The critical coupling of a confined well on the line

(a) A particle on the line is kept in |x| < 1, with ψ = 0 at |x| = 1. It has H = p² − λv, with ħ = 1 and v = 1 + 2x². Enclose the coupling λ₁ above which it has a negative level.
(b) As in (a), with v = 1 + 3x².

Bounds are rounded outwards (lower ones down, upper ones up), and β is rounded up. Gaps and percentages come from the rounded numbers as printed.

(a) The lowest state f is even, so work on 0 < x < 1. The wall sets f(1) = 0. Let G invert f ↦ −f″; here Gxⁿ = (1 − xⁿ⁺²)/((n + 1)(n + 2)). Then 1/λ₁ is the top eigenvalue of the positive Birman–Schwinger operator K = Gv. The trace of K is (Gv)(0) = 1/2 + 1/6 = 2/3, so λ₁ ≥ 3/2 = 1.5.

For f > 0 and g = Kf, −g″ = vf, so Barta's inequality and the Rayleigh quotient of g give inf f/g ≤ λ₁ ≤ ∫vfg/∫vg². Integrals use ∫xⁿ = 1/(n + 1) with the weight.

With f = 1, vf = 1 + 2x² and g = (1/6)h, where h = 4 − 3x² − x⁴.
  (1 − x)(1 + x)(4 + x²)(f/g − 3/2) = 9x²/2 + 3x⁴/2 ≥ 0
  ∫vfh = 4 + 5/3 − 7/5 − 2/7 = 418/105
  ∫vh² = 16 + 8/3 − 47/5 + 8/7 + 13/9 + 2/11 = 41704/3465
So λ₁ ≥ 3/2 = 1.5 and λ₁ ≤ 6·(418/105)/(41704/3465) = 20691/10426 < 1.985.

By the trace, K's other eigenvalues are at most 2/3 − 10426/20691 ≤ 0.17 = β. This f has ∫vf² = 1 + 2/3 = 5/3, and Temple's inequality for K gives λ₁ ≥ (∫vfg − β∫vf²)/(∫vg² − β∫vfg) = (209/315 − 0.17·(5/3))/(10426/31185 − 0.17·(209/315)) > 1.716.

So 1.716 ≤ λ₁ ≤ 1.985, a gap of 14% of λ₁ itself. Numerically (uncertified) λ₁ ≈ 1.9414. On the same scale the lower bounds 1.500, 1.500 and 1.716 miss it by 23%, 23% and 12%, and the upper by 2.2%.

(b) The trace of K is (Gv)(0) = 1/2 + 1/4 = 3/4, so λ₁ ≥ 4/3 > 1.333.

With f = 1, vf = 1 + 3x² and g = (1/4)h, where h = 3 − 2x² − x⁴.
  (1 − x)(1 + x)(3 + x²)(f/g − 4/3) = 8x²/3 + 4x⁴/3 ≥ 0
  ∫vfh = 3 + 7/3 − 7/5 − 3/7 = 368/105
  ∫vh² = 9 + 5 − 38/5 − 2/7 + 13/9 + 3/11 = 27136/3465
So λ₁ ≥ 4/3 > 1.333 and λ₁ ≤ 4·(368/105)/(27136/3465) = 759/424 < 1.791.

By the trace, K's other eigenvalues are at most 3/4 − 424/759 ≤ 0.2 = β. This f has ∫vf² = 1 + 1 = 2, and Temple's inequality for K gives λ₁ ≥ (∫vfg − β∫vf²)/(∫vg² − β∫vfg) = (92/105 − 0.2·2)/(1696/3465 − 0.2·(92/105)) = 4125/2722 > 1.515.

So 1.515 ≤ λ₁ ≤ 1.791, a gap of 16% of λ₁ itself. Numerically (uncertified) λ₁ ≈ 1.7478. On the same scale the lower bounds 1.333, 1.333 and 1.515 miss it by 24%, 24% and 13%, and the upper by 2.5%.